A particle in a wavy disc with the harmonics 4, 5 and 6

A hard wall follows (1.25ρ cos t, ρ sin t), with ρ = 1 + 0.05 cos 4t + 0.05 cos 5t − 0.02 cos 6t. Bound the lowest eigenvalue λ of the continuum −∇² inside.

Bounds, including those on the sums u and v, are rounded outwards (lower ones down, upper ones up). Percentages come from the printed bounds.

The area is 1.253375π, so Faber–Krahn gives λ ≥ 4.614. In polar coordinates, these two sums solve −∇²ψ = k²ψ exactly, for k = 2.16 and 2.24:

u = J₀(2.16r) + 0.01 J₁(2.16r) cos θ + 0.25 J₂(2.16r) cos 2θ − 0.17 J₃(2.16r) cos 3θ + 1.2 J₄(2.16r) cos 4θ + 3.5 J₅(2.16r) cos 5θ − 6.9 J₆(2.16r) cos 6θ
v = J₀(2.24r) − 0.02 J₁(2.24r) cos θ + 0.25 J₂(2.24r) cos 2θ − 0.17 J₃(2.24r) cos 3θ + J₄(2.24r) cos 4θ + 2.8 J₅(2.24r) cos 5θ − 5.8 J₆(2.24r) cos 6θ

Along the part of the wall that symmetry doesn't repeat, with each term rounded to three decimals and left out if that gives zero:

t | r, θ | u on the wall | v on the wall
0° | 1.350, 0.0° | −0.230 + 0.004 + 0.121 − 0.050 + 0.145 + 0.134 − 0.068 = 0.056 | −0.268 − 0.007 + 0.122 − 0.053 + 0.135 + 0.125 − 0.069 = −0.015
15° | 1.282, 12.1° | −0.172 + 0.004 + 0.108 − 0.037 + 0.082 + 0.053 − 0.015 = 0.023 | −0.213 − 0.008 + 0.110 − 0.039 + 0.077 + 0.049 − 0.016 = −0.040
30° | 1.135, 24.8° | −0.024 + 0.005 + 0.071 − 0.010 − 0.013 − 0.035 + 0.022 = 0.016 | −0.069 − 0.009 + 0.073 − 0.010 − 0.012 − 0.033 + 0.023 = −0.037
45° | 1.035, 38.7° | 0.090 + 0.004 + 0.022 + 0.013 − 0.055 − 0.040 + 0.010 = 0.044 | 0.045 − 0.008 + 0.023 + 0.014 − 0.052 − 0.038 + 0.010 = −0.006
60° | 1.047, 54.2° | 0.077 + 0.003 − 0.032 + 0.028 − 0.050 + 0.001 − 0.014 = 0.013 | 0.032 − 0.006 − 0.033 + 0.030 − 0.048 + 0.001 − 0.014 = −0.038
75° | 1.093, 71.5° | 0.023 + 0.002 − 0.085 + 0.027 + 0.020 + 0.053 − 0.008 = 0.032 | −0.023 − 0.003 − 0.088 + 0.029 + 0.019 + 0.050 − 0.008 = −0.024
90° | 1.070, 90.0° | 0.050 − 0.104 + 0.068 + 0.019 = 0.033 | 0.004 − 0.108 + 0.064 + 0.019 = −0.021
105° | 0.995, 108.5° | 0.139 − 0.002 − 0.077 − 0.022 + 0.014 − 0.034 − 0.004 = 0.014 | 0.094 + 0.004 − 0.080 − 0.023 + 0.014 − 0.032 − 0.005 = −0.028
120° | 0.993, 125.8° | 0.141 − 0.003 − 0.030 − 0.025 − 0.042 − 0.001 − 0.010 = 0.030 | 0.097 + 0.006 − 0.031 − 0.027 − 0.040 − 0.001 − 0.010 = −0.006
135° | 1.115, 141.3° | −0.002 − 0.004 + 0.024 − 0.015 − 0.071 + 0.056 + 0.015 = 0.003 | −0.048 + 0.008 + 0.024 − 0.016 − 0.067 + 0.053 + 0.015 = −0.031
150° | 1.238, 155.2° | −0.131 − 0.004 + 0.076 + 0.011 − 0.018 + 0.051 + 0.036 = 0.021 | −0.174 + 0.008 + 0.077 + 0.012 − 0.016 + 0.048 + 0.037 = −0.008
165° | 1.250, 167.9° | −0.142 − 0.004 + 0.107 + 0.035 + 0.076 − 0.047 − 0.013 = 0.012 | −0.185 + 0.008 + 0.109 + 0.037 + 0.071 − 0.044 − 0.014 = −0.018
180° | 1.225, 180.0° | −0.118 − 0.005 + 0.116 + 0.041 + 0.107 − 0.088 − 0.040 = 0.013 | −0.162 + 0.009 + 0.118 + 0.045 + 0.100 − 0.082 − 0.041 = −0.013

A fine grid with a bound on the second derivative proves u ≥ 0.0027 and v ≤ −0.0048 on the whole wall. As v(0) = 1, a nodal domain of v lies inside, so λ ≤ 2.24² = 5.0176. If u were negative somewhere inside, that nodal domain would have the level 2.16², and so by Faber–Krahn an area of at least 1.239π. For r ≤ 0.15, |Jₘ(x)| ≤ (x/2)ᵐ/m! gives u ≥ J₀(0.324) − 0.006 > 0. The remaining area 1.230875π is too small. So u is positive, and by Barta λ ≥ 2.16² = 4.6656. Linear programs for the coefficients, which must leave a margin for the gaps in the grid, give:

highest order | lower | upper | gap/upper | time
0 | 3.17 | 6.06 | 48% | 0.2 s
1 | 3.40 | 5.82 | 42% | 0.3 s
2 | 4.11 | 5.56 | 26% | 0.4 s
4 | 4.37 | 5.30 | 18% | 0.5 s
7 | 4.72 | 4.96 | 4.8% | 0.6 s
11 | 4.810 | 4.872 | 1.3% | 1.1 s
17 | 4.830 | 4.852 | 0.45% | 1.6 s

The best lower bound, 4.830, beats Faber–Krahn by 4.7%.